The head of the 2 ← 0 band of ⁹Be³⁷Cl

For the ²Σ⁺ state of ⁹Be³⁷Cl, with electron spin ignored, let ρ = r/(1.824 Å) > 0 be the scaled bond length and z = 1 − 1/ρ. At rotational quantum number J, in cm⁻¹,

H_J = 0.6993(−d²/dρ² + J(J + 1)/ρ²) + V, V = 238700z² − 176000z³ − 143000z⁴ − 60000z⁵ + 2200000z⁶.

The constant B = 0.6993 belongs to the reduced mass 7.2457 u. V was fitted to CCSD(T)/def2-TZVPP energies from 1.56 to 2.27 Å (rms error 3 cm⁻¹ about its unrounded minimum) and made to keep a single well outside that range; the rounded numbers define H_J.

Its eigenvalues are E(v, J), v = 0, 1, …. The R branch has lines R(J) = E(2, J + 1) − E(0, J). Find a J at which they stop rising and turn back, and prove it. All claims are about this model, not about experiment.

Bounds, including derived ones, are rounded outwards (lower ones down, upper ones up). Widths come from the rounded bounds, not all of which are printed.

An uncertified grid solution has rotational constants B₀ = 0.69617 and B₂ = 0.68370. With m = J + 1 the lines are then near 1604.86 + 1.37987m − 0.01247m², highest at J ≈ 54.3. The centrifugal term −4Dm³, with D = 0.6993²/238700 = 2.05×10⁻⁶, moves this to 51.6, and the grid's own lines peak at J = 52. A proof needs opposite signs for

R(52) − R(51) = E(2, 53) − E(2, 52) − E(0, 52) + E(0, 51),
R(53) − R(52) = E(2, 54) − E(2, 53) − E(0, 53) + E(0, 52).

Upper bounds alone decide neither. Sharp lower bounds up to v = 2 need a rough one on v = 3. Sturm's theorem gives V ≥ 188000z² on z < 1. This Kratzer potential has the exact levels 188000·(1 − g/n²), with g = 188000/0.6993 = 268840.269 and n = v + ½ + √(g + (J + ½)²). Hence E(3, 51) ≥ 4312.6 (n = 524.549440), E(3, 52) ≥ 4382.4 (n = 524.649229), E(3, 53) ≥ 4453.6 (n = 524.750917) and E(3, 54) ≥ 4526 (n = 524.854504).

At J = 53, the 3 functions ρ^(576.5 + k) exp(−567ρ), k = 0, 1, 2, have Ritz values θ = 2383.170, 3172.763, 3952.829, rounded up. The residuals (H − θᵢ)φᵢ of the Ritz vectors have the Gram matrix

G ≈ [122.57, −43.006, 9.6283; −43.006, 498.89, −186.31; 9.6283, −186.31, 1186.6].

The distances to 4453.6 are d = 2070.4, 1280.8, 500.77. Lehmann's lower bounds are the eigenvalues of the matrix form of Temple's formula,

θᵢδᵢⱼ − Gᵢⱼ/√(dᵢdⱼ) ≈ [2383.110, 0.026, −0.009; 0.026, 3172.373, 0.233; −0.009, 0.233, 3950.459],

namely E(0, 53) ≥ 2383.109, E(1, 53) ≥ 3172.372 and E(2, 53) ≥ 3950.459.

The table's first two rows take their upper bounds from ρ^576.5 to ρ^578.5, times exp(−567ρ), and each later row adds one power at either end. Widths of enclosures are relative to 2B = 1.3986, the spacing of lines near the band's origin. Bounds that are not printed are kept to 7 decimals. Lehmann's times leave out optimizing the Kratzer potential and the exponents.

lower bounds | width of E(0, 53) | width of E(2, 53) | R(52) − R(51) | R(53) − R(52) | time
Kratzer | 3310% | 14400% | [−247, 248] | [−247, 248] | 300 ms
Lehmann, 3 functions | 4.4% | 169% | [−2.6, 2.5] | [−2.5, 2.5] | 20 ms
Lehmann, 5 functions | 0.0022% | 162% | [−2.3, 2.3] | [−2.3, 2.3] | 20 ms
Lehmann, 7 functions | 5.7×10⁻⁵% | 0.15% | [0.0041, 0.0085] | [−0.0231, −0.0189] | 30 ms
Lehmann, 9 functions | 7.2×10⁻⁶% | 0.0053% | [0.00619, 0.00634] | [−0.02116, −0.02099] | 40 ms
Lehmann, 11 functions | 7.2×10⁻⁶% | 5.0×10⁻⁵% | [0.0062685, 0.0062700] | [−0.0210712, −0.0210697] | 50 ms

Both signs are first decided with 7 functions. The last row gives

J | E(0, J) | E(2, J + 1) | R(J)
51 | [2239.2862105, 2239.2862106] | [3881.0698324, 3881.0698330] | [1641.7836218, 1641.7836225]
52 | [2310.5401344, 2310.5401345] | [3952.3300255, 3952.3300262] | [1641.7898910, 1641.7898918]
53 | [2383.1190029, 2383.1190030] | [4024.8878236, 4024.8878242] | [1641.7688206, 1641.7688213]

So the R branch of ⁹Be³⁷Cl turns back at J = 52, about 36.9 cm⁻¹ above the band's origin. The rigid estimate 54.3 is 2 lines too late, and the corrected one, 51.6, names the right line.

Gaps and ratios use the printed bounds unless stated. Intermediate decimals and uncertified values are each rounded from full precision, but the formula for the lines and both estimates of J use the printed constants.